An electron in a layer with image forces and an electric field: Temple and Lehmann bounds

In effective atomic units, H = −½ d²/dz² − 0.25/z − ½z acts in the 1D continuum region 0 < z < 4, with ψ = 0 on both walls. The 1/z term is the attraction to an image charge. The electric force is 0.5, towards the right wall. Enclose E, the second level.

Bounds, including intermediate ones, are rounded outwards (lower ones down, upper ones up). Gaps and percentages come from the printed numbers.

If E < ρ ≤ E₃, the third level, then (H − E)(H − ρ) ≥ 0. That gives Temple's E ≥ ⟨H⟩ − variance/(ρ − ⟨H⟩) whenever ⟨H⟩ < ρ. The term −½z is at least −2. Removing the wall at z = 4 lowers every level, to the Coulomb level n = 3, so E₃ ≥ −0.25²/(2·3²) − 2 ≥ −2.004. A share 0.11 of the kinetic energy holds −0.25/z above its level n = 1, −0.03125/0.11. The other 0.89 sees the empty cavity, whose third level exceeds 2.775, so E₃ ≥ 0.89·2.775 − 0.03125/0.11 − 2 ≥ 0.1856. The tangent 0.25/z ≤ (3/32)/z² + 1/6 turns the empty cavity's Bessel order 1/2 into 1/4. That function's third positive zero exceeds 9.042, so E₃ ≥ 9.042²/32 − 1/6 − 2 ≥ 0.3882. For a higher floor, a polynomial with two nodes whose local energy Hψ/ψ is proved to exceed 1.57 shows that E₃ does too. Rounding down, take ρ = 1.5.

Put z = 4x and write ψ = f(x). On 0 < x < 1,
  Hf = [−x f″ − (2 + 64x²)f]/(32x).
The measure is dx, and f needs f(0) = 0 and f(1) = 0. The first four basis functions are
  f₁ = x − x²,  Hf₁ = (1/16)x − 2x² + 2x³
  f₂ = x² − x³,  Hf₂ = −1/16 + (1/8)x + (1/16)x² − 2x³ + 2x⁴
  f₃ = x³ − x⁴,  Hf₃ = −(3/16)x + (5/16)x² + (1/16)x³ − 2x⁴ + 2x⁵
  f₄ = x⁴ − x⁵,  Hf₄ = −(3/8)x² + (9/16)x³ + (1/16)x⁴ − 2x⁵ + 2x⁶
i, j | ⟨fᵢ, fⱼ⟩ | ⟨fᵢ, Hfⱼ⟩ | ⟨Hfᵢ, Hfⱼ⟩
1, 1 | 1/30 | −9/320 | 241/8960
1, 2 | 1/60 | −107/6720 | 323/21504
2, 2 | 1/105 | −59/6720 | 737/80640
1, 3 | 1/105 | −11/1120 | 619/64512
2, 3 | 1/168 | −109/20160 | 967/161280
3, 3 | 1/252 | −131/40320 | 227/50688
1, 4 | 1/168 | −13/2016 | 77/11520
2, 4 | 1/252 | −143/40320 | 15989/3548160
3, 4 | 1/360 | −19/9240 | 3037/788480
4, 4 | 1/495 | −541/443520 | 173557/46126080

The 2×2 secular equation 896ε² + 672ε − 149 = 0 has roots −0.92900 and 0.17901 (rounded up), so E ≤ 0.17901. Lehmann's vector, which maximizes the Temple bound, is near
  f = 4f₁ − 7f₂ = 4x − 11x² + 7x³,
  Hf = 7/16 − (5/8)x − (135/16)x² + 22x³ − 14x⁴,
with ⟨H⟩ = 11/64 ≈ 0.1719 and variance 0.5261. Subtracting 0.5261/1.328 ≈ 0.3962 gives E ≥ −0.225.
The 3×3 secular equation 3072ε³ − 3552ε² − 5176ε + 723 = 0 has roots −0.92931, 0.12947 and 1.9561 (rounded up), so E ≤ 0.12947. Lehmann's vector is near
  f = 8f₁ − 13f₂ − f₃ = 8x − 21x² + 12x³ + x⁴,
  Hf = 13/16 − (15/16)x − (137/8)x² + (671/16)x³ − 24x⁴ − 2x⁵,
with ⟨H⟩ = 1671/11392 ≈ 0.147 and variance 0.5043. Subtracting 0.5043/1.353 ≈ 0.373 gives E ≥ −0.226.
The 4×4 secular equation 1081344ε⁴ − 6488064ε³ + 3870720ε² + 9267552ε − 851173 = 0 has roots −0.93514, 0.089022, 1.9192 and 4.9271 (rounded up), so E ≤ 0.089022. Lehmann's vector is near
  f = 3f₁ + f₂ − 19f₃ + 13f₄ = 3x − 2x² − 20x³ + 32x⁴ − 13x⁵,
  Hf = −1/16 + (31/8)x − (67/4)x² + (81/8)x³ + (653/16)x⁴ − 64x⁵ + 26x⁶,
with ⟨H⟩ = 64/463 ≈ 0.1382 and variance 0.1008. Subtracting 0.1008/1.362 ≈ 0.0740 gives E ≥ 0.0642.

More polynomials close the gap, which is given relative to Δ = E₃ − E ≈ 1.50:
functions | Ritz upper | Temple with Ritz's vector | Lehmann lower | gap/Δ | seconds
2 | 0.18 | −0.24 | −0.23 | 0.27 | 0.003
3 | 0.13 | −0.36 | −0.23 | 0.24 | 0.003
4 | 0.090 | −0.051 | 0.065 | 0.017 | 0.004
5 | 0.0755 | 0.0684 | 0.0733 | 0.0015 | 0.005
7 | 0.07530 | 0.07492 | 0.07518 | 8.0e-5 | 0.008
9 | 0.0752869 | 0.0752803 | 0.0752848 | 1.4e-6 | 0.01
12 | 0.07528678403 | 0.07528678298 | 0.07528678375 | 1.9e-10 | 0.02

The lower bound that each floor gives, with four functions:
floor | ρ | Lehmann
free atom | −2.004 | no bound
shared kinetic energy | 0.1856 | −0.8618
inverse-square tangent | 0.3882 | −0.1721
local energy | 1.57 | 0.0691
At ρ = 1.5, raising the lower bound from 0.065 to 0.07528678375 closes 41% of the 4-function gap.

Local-energy bounds on the same level as the outer wall moves:
outer wall's z | lower | upper
2.8 | 1.5452 | 1.5453
3.6 | 0.4301 | 0.4302
4 | 0.0752 | 0.0753
5.2 | −0.6552 | −0.6551
The level crosses zero between z = 4 and 5.2.